The π population of C9 in fluorenone from density matrices under an energy cap

Fluorenone, C₁₃H₈O, has the SMILES O=C1c2ccccc2-c2ccccc12, whose order numbers its heavy atoms. It is held planar, with these (y, z) in Å and their images under y → −y: O1 (0, −3.05), C2 (0, −1.83), C3 (−1.19, −0.92), C4 (−2.54, −1.24), C5 (−3.47, −0.19), C6 (−3.03, 1.14), C7 (−1.67, 1.46), C8 (−0.74, 0.42). Hydrogens lie on the outer bisectors, with C–H = 1.09 Å. Ĥ is the Coulomb Hamiltonian of 8 of its 14 valence π electrons (86 electrons in all are frozen) in 8 orbitals: π₄² π₅² π₆² π₇² of Hartree–Fock (RHF) in 6-31G, and the lowest 4 of the 7 virtual π combinations closest to the STO-3G space. Its rounded integrals define a finite-basis problem, not the continuum one. Energies are in mEh, with totals counted from E(RHF) = −571.614 Eh. The Fock levels are π₄ −392 (19% each on C12 and C5), π₅ −355, π₆ −350 (14% each on C10 and C7), π₇ −305 (17% each on C12 and C5), π₈ 107 (19% on C2), π₉ 179 (16% each on C10 and C7), π₁₀ 220 (15% each on C11 and C6) and π₁₁ 268 (17% each on C12 and C5). Percentages are uncertified weights of orbitals on atoms and, below, of vectors in excitations i → a of the RHF determinant (only the largest are listed).

ψ is the lowest of 900 ¹A₁ states (in C₂v), and A is the π population of C9, the number of electrons in its atomic orbital, averaged over its C₂v images. Operators are projected on these states. Atomic orbitals are the valence STO-3G functions, projected on all valence π orbitals, inactive ones included, and Löwdin-orthogonalized. Enclose ⟨A⟩ in ψ by semidefinite programs over the 580 elements of the one- and two-electron density matrices, given the electron number N, the spin S and an upper bound U on the energy. Bounds are rounded outwards. Widths are taken from the printed bounds; other table entries, intermediate steps and diagnostics use unrounded values.

The one-electron matrix of A has the rounded eigenvalues 0 (×6), 0.294, 0.298, and the frozen electrons add 0.415. Filling the unrounded ones from either end with 4 pairs gives A₋ = 0.41 ≤ A ≤ A₊ = 1.6. Shell by shell, RHF gives 0.4153 (frozen electrons) + 2×0.1443 (π₄) + 2×0.0007 (π₅) + 2×0.0017 (π₆) + 2×0.1282 (π₇) ≈ 0.965. Every state has ⟨O†O⟩ ≥ 0 for O ~ aa (D), a†a† (Q) and a†a (G), and ⟨O†O + OO†⟩ ≥ 0 for aaa (T1) and a†aa (T2). For O ~ a†a that keep its spin and spatial symmetry, the eigenstate ψ also obeys 12 Brillouin equations ⟨[Ĥ, O]⟩ = 0 (B) and, being the lowest, stability, ⟨[O†, [Ĥ, O]]⟩ ≥ 0 (St). So ⟨A⟩ lies between the extremes of A over all density matrices that pass these tests and have ⟨Ĥ⟩ ≤ U; no gap is needed. With U = −58.79, from full CI, verified dual solutions give these intervals, whose widths are in units of 0.00527, the distance from RHF's 0.96538 to the uncertified true 0.97065:
conditions | largest block | seconds | energy ≥ | ⟨A⟩ | width
D and occupations ≤ 2 | 20 | 0.75 | −1829 | [0.41, 1.60] | 230
DQ | 20 | 1.0 | −644 | [0.67, 1.31] | 120
DQG | 32 | 2.7 | −66.5 | [0.90, 1.05] | 28
DQG + B | 32 | 2.6 | −66.5 | [0.955, 0.988] | 6.3
DQG + T1 + T2 | 256 | 100 | −59.03 | [0.958, 0.983] | 4.7
DQG + T1 + T2 + B | 256 | 88 | −59.03 | [0.9688, 0.9726] | 0.72

B removes 78% of the DQG width. It cannot raise the energy bound, since the relaxed set is closed under orbital rotations. T1 and T2 take the distance from that bound to U from 7.71 to 0.24, for which a square-root law predicts a width of 0.15×√(0.24/7.71) ≈ 0.026; it is 0.025. Keeping occupations between 0 and 2, DQG + B gives [0.950, 0.997] without D, [0.950, 0.993] without Q and [0.71, 1.28] without G.

On states of this N and S, with the squares O†O sorted by O's spin, the DQG certificates read, with rounded multipliers, A − 0.90 ⪰ 0.00457(U − Ĥ) + squares, whose mean in ψ includes 45% from singlet G, 31% from triplet G and 12% from singlet D; and 1.05 − A ⪰ 0.00455(U − Ĥ) + squares, whose mean in ψ includes 45% from singlet G, 30% from triplet G and 13% from singlet D. DQG's extreme one-electron density matrices (uncertified) differ most in:
element | of A | at the minimum | in ψ | at the maximum
π₄–π₈ | 0.119 | −0.110 | −0.0003 | 0.116
π₇–π₁₁ | 0.144 | −0.102 | 0.010 | 0.104
π₄–π₉ | 0.089 | −0.050 | 0.004 | 0.073
π₆–π₁₀ | 0.002 | 0.006 | −0.010 | −0.043
The minimum has |⟨[Ĥ, O]⟩| = 120 for the rotation of π₇ into π₁₁, and a violated doublet T2 condition, led by a†(π₇) a(π₉) a(π₇). The maximum has |⟨[Ĥ, O]⟩| = 120 for the rotation of π₇ into π₁₁, and a violated doublet T2 condition, led by a†(π₅) a(π₆) a(π₇).

Looser caps give these intervals, beside the extremes over genuine states under the same cap:
cap U | all ¹A₁ states (uncertified) | DQG | DQG + B | DQG + B + St
none | – | [0.41, 1.60] | [0.42, 1.59] | [0.59, 1.40]
0 (RHF) | [0.78, 1.16] | [0.76, 1.18] | [0.91, 1.03] | [0.91, 1.03]
−55.4 (CISD) | [0.924, 1.017] | [0.88, 1.06] | [0.952, 0.992] | [0.952, 0.992]
−58.79 (full CI) | [0.9682, 0.9731] | [0.90, 1.05] | [0.955, 0.988] | [0.955, 0.988]

Under the RHF and CISD caps, DQG + B gives a narrower interval than perfect knowledge of which density matrices belong to states would. With no cap, B and St leave 68% of DQG's interval, and B alone 98%. The RHF value, 0.96538, is first excluded by DQG + T1 + T2 + B, and that proves that correlation in this space raises ⟨A⟩ by 0.0034 to 0.0073.